Heat-bath dynamics of a binary source with two bits of memory

A doubly infinite stationary sequence of bits continues with a 1 after 00, 01, 10 and 11 with probabilities 1/2, 2/3, 1/2 and 3/4. At rate 1 each site is redrawn given all the others. Bound the generator's gap Δ in equilibrium.

All bounds are rounded outwards (lower ones down, upper ones up), and net rates are rounded down. The percentage width comes from the printed bounds, as does the percentage after “at least”, which is rounded down.

Minus the generator is H = Σhᵢ, with projectors hᵢ = 1 − (conditional average over site i). In each context, with a dot for that site, the odds of 0:1 are
3:2 in 00·00 00·01 10·00 10·01
1:1 in 00·10 01·00 01·01 10·10
2:3 in 00·11 10·11 11·00 11·01
4:9 in 01·10
8:27 in 01·11 11·10
16:81 in 11·11

Path coupling gives Δ ≥ κ if a one-site difference between two copies always heals faster, by κ, than it spreads. It spreads to a neighbour at the difference of that neighbour's two flip rates. The worst contexts, one for each net rate:
context | healing rate | spreading rates at offsets −2,−1,1,2 | net
0011·1010 | 1 | 1/10, 19/70, 1/5, 36/455 | 159/455
0011·1111 | 1 | 1/10, 19/70, 114/485, 216/3395 | 32/97
0001·1100 | 1 | 1/10, 1/5, 19/70, 1/10 | 23/70
0011·1110 | 1 | 1/10, 19/70, 114/485, 36/455 | 0.314
0011·1100 | 1 | 1/10, 19/70, 19/70, 1/10 | 9/35
So Δ ≥ 9/35.

H² is H plus anticommutators, and only nearby ones can be negative. They obey {hᵢ,hⱼ} ≥ −c(hᵢ + hⱼ), with c the largest canonical correlation below 1 between the two sites, given the rest. The leading cases at each distance, one for each nonzero value:
context | joint weights | c²
00··00 | [[3,2], [2,2]] | 2²/(5·4·5·4) = 1/100
00··10 | [[6,6], [4,9]] | 30²/(12·13·10·15) = 1/26
00··11 | [[12,18], [8,27]] | 180²/(30·35·20·45) = 6/175
01··10 | [[8,8], [8,27]] | 152²/(16·35·16·35) = 361/4900
01··11 | [[16,24], [16,81]] | 912²/(40·97·32·105) = 1083/16975
11··11 | [[32,48], [48,243]] | 5472²/(80·291·80·291) = 12996/235225
00·1·00 | [[2,2], [2,3]] | 2²/(4·5·4·5) = 1/100
00·1·10 | [[8,18], [8,27]] | 72²/(26·35·16·45) = 18/2275
00·1·11 | [[16,54], [16,81]] | 432²/(70·97·32·135) = 0.00636
01·1·10 | [[32,72], [72,243]] | 2592²/(104·315·104·315) = 0.00626
01·1·11 | [[64,216], [144,729]] | 15552²/(280·873·208·945) = 0.00503
11·1·11 | [[128,432], [432,2187]] | 93312²/(560·2619·560·2619) = 0.00405
So c ≤ 19/70 and 0.1 at distances 1 and 2: H² ≥ (1 − 2Σc)H gives Δ ≥ 9/35.

The transfer matrix on 00, 01, 10, 11 is [[6,6,0,0], [0,0,4,8], [6,6,0,0], [0,0,3,9]]/12. From x(x − 1)(24x² − 6x − 1) = 0 its top eigenvalue is 1, with left vector (3, 3, 3, 8) and right (1, 1, 1, 1). So P(000) = 3/34, P(001) = 3/34, P(010) = 1/17, P(011) = 2/17, P(100) = 3/34, P(101) = 3/34, P(110) = 2/17, P(111) = 6/17.

Upper bounds. A test function Σₓe^(ikx)uₓ gives Δ ≤ f/S, its Dirichlet form over its variance, per site. Below, [w] is 1 where the string w occurs and 0 elsewhere. For u = [0] at k = 0, f sums probability × rate × |change|² over one direction of each move that contributes: 0(1→0)0 1/17 × 3/5 × 1; 0(1→0)10 1/34 × 1/2 × 1; 0(1→0)11 3/34 × 2/5 × 1; 01(1→0)0 1/34 × 1/2 × 1; 01(1→0)10 3/136 × 4/13 × 1; 01(1→0)11 9/136 × 8/35 × 1; 11(1→0)0 3/34 × 2/5 × 1; 11(1→0)10 9/136 × 8/35 × 1; 11(1→0)11 27/136 × 16/97 × 1. S is the Fourier sum of the covariances at all distances, and both come from unrounded values. The best few distinct bounds from each length of string, with k the best multiple of π/2 or π/3 for each u:
u | mean | covariance at distance 0, 1, … | k | S | f | Δ ≤
[0] | 6/17 | 66/289, 15/289, 13/578 | 0 | 1974/4913 | 0.205 | 0.511
[00] | 3/17 | 42/289, 33/578, 15/1156 | 0 | 1488/4913 | 41/170 | 0.797
[11] | 8/17 | 72/289, 38/289, 25/578 | 0 | 3192/4913 | 0.379 | 0.584
[000] | 3/34 | 93/1156, 21/578, 33/2312 | 0 | 0.192 | 71/340 | 1.09
[111] | 6/17 | 66/289, 81/578, 171/2312 | 0 | 3606/4913 | 0.493 | 0.672
[1111] | 9/34 | 225/1156, 297/2312, 729/9248, 0.0416 | 0 | 0.736 | 0.565 | 0.768
Optimizing u on 3, 4, 5, 7, 9 sites (4, 8, 16, 64, 256 parameters, 0.3 s) gives Δ ≤ 0.506190, 0.506178, 0.506175, 0.506174, 0.506174 at k = 0.

Lower bounds. Let εₘ be the least nonzero level of m consecutive terms with the worst fixed boundary. Terms more than 2 apart commute, so their products are ≥ 0, and ‖h‖ ≤ 1. Squaring the block and adding its translates, as Knabe did, then gives Δ ≥ (mεₘ − 2²)/(m − 2). Gosset and Mozgunov's weights j(m + 1 − j) on the terms give (225/196)(ε₈ − 8/15) at m = 8. A semidefinite program also finds a γ for which H² − γH splits into positive m-term pieces and positive distant products, so Δ ≥ γ.
m | largest matrix | εₘ ≥ | that boundary | Knabe | Gosset–Mozgunov | unknowns in the program | γ | seconds
3 | 8 | 0.6468 | 01…10 | none | none | 96 | 0.50543 | 0.05
4 | 16 | 0.6038 | 01…10 | none | none | 448 | 0.50593 | 0.1
5 | 32 | 0.5783 | 01…10 | none | none | 1920 | 0.506108 | 2
6 | 64 | 0.5618 | 01…10 | none | none | – | not run | 0.02
7 | 128 | 0.5504 | 01…10 | none | none | – | not run | 0.09
8 | 256 | 0.5422 | 01…10 | 0.0562 | 0.0101 | – | not run | 0.5

So 0.506108 ≤ Δ ≤ 0.506174, a width of 0.013% of the upper bound. The level ε₈ exceeds Δ by at least 7.1%.